Anisotropic three-photon Rabi model with a Kerr term: which of two sectors lies lower

A doublet (σz = ±1, σ₊ = σ₋† = |↑⟩⟨↓|) couples to an untruncated oscillator a. In units of a's quantum,
H = a†a + σz + 0.05a†²a² + 0.15(a³σ₊ + a†³σ₋) + 0.05(a†³σ₊ + a³σ₋).
E₁ is the lowest energy among the states that H connects to |0,↓⟩ (no quanta), and E₂ the same for |1,↓⟩. Enclose E₂ − E₁.

Bounds are rounded outwards (lower ones down, upper ones up), and pivots are rounded down. Gaps come from the printed numbers.

First sector. a³σ₊ annihilates |0,↓⟩, and a†³σ₊ and a†³σ₋ alternately generate |0,↓⟩, |3,↑⟩, |6,↓⟩, |9,↑⟩, |12,↓⟩, …. In this chain d(n) = ⟨n|H|n⟩ and β(n) = ⟨n−1|H|n⟩², counting sites from 0.
|6j,↓⟩: d(2j) = 6j − 1 + 0.05(6j)(6j−1) = 1.8j² + 5.7j − 1, β(2j) = 0.0225(6j)(6j−1)(6j−2).
|6j+3,↑⟩: d(2j+1) = (6j+3) + 1 + 0.05(6j+3)(6j+2) = 1.8j² + 7.5j + 4.3, β(2j+1) = 0.0025(6j+3)(6j+2)(6j+1).
Thus d = −1, 4.3, 6.5, 13.6, 17.6, 26.5, 32.3, 43, … and β = 0, 0.015, 2.7, 1.26, 29.7, 6.825, 110.16, 19.95, ….

Second sector. a³σ₊ annihilates |1,↓⟩, and a†³σ₊ and a†³σ₋ alternately generate |1,↓⟩, |4,↑⟩, |7,↓⟩, |10,↑⟩, |13,↓⟩, ….
|6j+1,↓⟩: d(2j) = (6j+1) − 1 + 0.05(6j+1)(6j) = 1.8j² + 6.3j, β(2j) = 0.0225(6j+1)(6j)(6j−1).
|6j+4,↑⟩: d(2j+1) = (6j+4) + 1 + 0.05(6j+4)(6j+3) = 1.8j² + 8.1j + 5.6, β(2j+1) = 0.0025(6j+4)(6j+3)(6j+2).
Thus d = 0, 5.6, 8.1, 15.5, 19.8, 29, 35.1, 46.1, … and β = 0, 0.06, 4.725, 1.8, 38.61, 8.4, 130.815, 23.1, ….

In the first sector, ψ = (50, −1) has Σψ² = 2501 and Σdψ² = −2500 + 4.3 = −2495.7, and the links subtract 2(50√0.015) ≥ 12.2, so ⟨H⟩ ≤ (−2495.7 − 12.2)/2501 ≤ −1.002. For any weight q > 0, a link can lower the energy by at most qψ(n)² + (β/q)ψ(n−1)², by a completed square. So H ≥ diag R, with R(n) = d(n) − q(n) − β(n+1)/q(n+1) and q(0) = 0. In the second sector, q(2j) = 0.05(6j+1)(6j) and q(2j+1) = 0.05(6j+4)(6j+3) give
R(2j) = 1.8j² + 6.3j − 0.05(6j+1)(6j) − 0.05(6j+2) = 5.7j − 0.1,
R(2j+1) = 1.8j² + 8.1j + 5.6 − 0.05(6j+4)(6j+3) − 0.45(6j+5) = 3.3j + 2.75.
Beyond site 3, R(n) ≥ R(5) = 9.35 ≥ x = −0.013, so there the pivots of H − x, eliminated inwards by p(n) = d(n) − x − β(n+1)/p(n+1), are at least q(n). From q(4) = 7.8, rounding down:
p(3): 15.513 − 38.61/7.8 → 10.563
p(2): 8.113 − 1.8/10.563 → 7.942
p(1): 5.613 − 4.725/7.942 → 5.018
p(0): 0.013 − 0.06/5.018 → 0.001
All are positive, so E₂ ≥ −0.013 > −1.002 ≥ E₁.

Conversely, for E₂, ψ = (20, −1) has Σψ² = 401 and Σdψ² = 5.6 = 5.6, and the links subtract 2(20√0.06) ≥ 9.79, so ⟨H⟩ ≤ (5.6 − 9.79)/401 ≤ −0.01. For E₁, q(2j) = 0.05(6j)(6j−1) and q(2j+1) = 0.05(6j+3)(6j+2) give
R(2j) = 1.8j² + 5.7j − 1 − 0.05(6j)(6j−1) − 0.05(6j+1) = 5.7j − 1.05,
R(2j+1) = 1.8j² + 7.5j + 4.3 − 0.05(6j+3)(6j+2) − 0.45(6j+4) = 3.3j + 2.2.
Beyond site 3, R(n) ≥ R(5) = 8.8 ≥ x = −1.005, and from q(4) = 6.6:
p(3): 14.605 − 29.7/6.6 → 10.105
p(2): 7.505 − 1.26/10.105 → 7.38
p(1): 5.305 − 2.7/7.38 → 4.939
p(0): 0.005 − 0.015/4.939 → 0.001
Hence 0.989 ≤ E₂ − E₁ ≤ −0.01 + 1.005 = 0.995.

With more digits, and the two gaps' sum relative to the splitting of about 0.991:
last site kept | E₁ | E₂ | both gaps/splitting | decided | time
1 | [−1.0043, −1.0028] | [−0.0179, −0.0106] | 0.0089 | yes | 9 ms
2 | [−1.003046, −1.003034] | [−0.012002, −0.011929] | 8.6e-5 | yes | 10 ms
3 | [−1.0030383, −1.0030370] | [−0.0119594, −0.0119497] | 1.1e-5 | yes | 9 ms
So 0.991077 ≤ E₂ − E₁ ≤ 0.991089 from the last row, against 1 without the coupling. The last row's upper states have ⟨a†a⟩ ≈ 0.00203 and ⟨σz⟩ ≈ −0.999, against ⟨a†a⟩ ≈ 1.01 and ⟨σz⟩ ≈ −0.995 (uncertified).

With the couplings scaled by λ:
λ | E₂ − E₁
0.25 | [0.999, 1.000]
0.5 | [0.997, 0.998]
0.75 | [0.995, 0.996]
1 | [0.991, 0.992]
1.25 | [0.984, 0.985]
1.5 | [0.975, 0.976]
2 | [0.936, 0.937]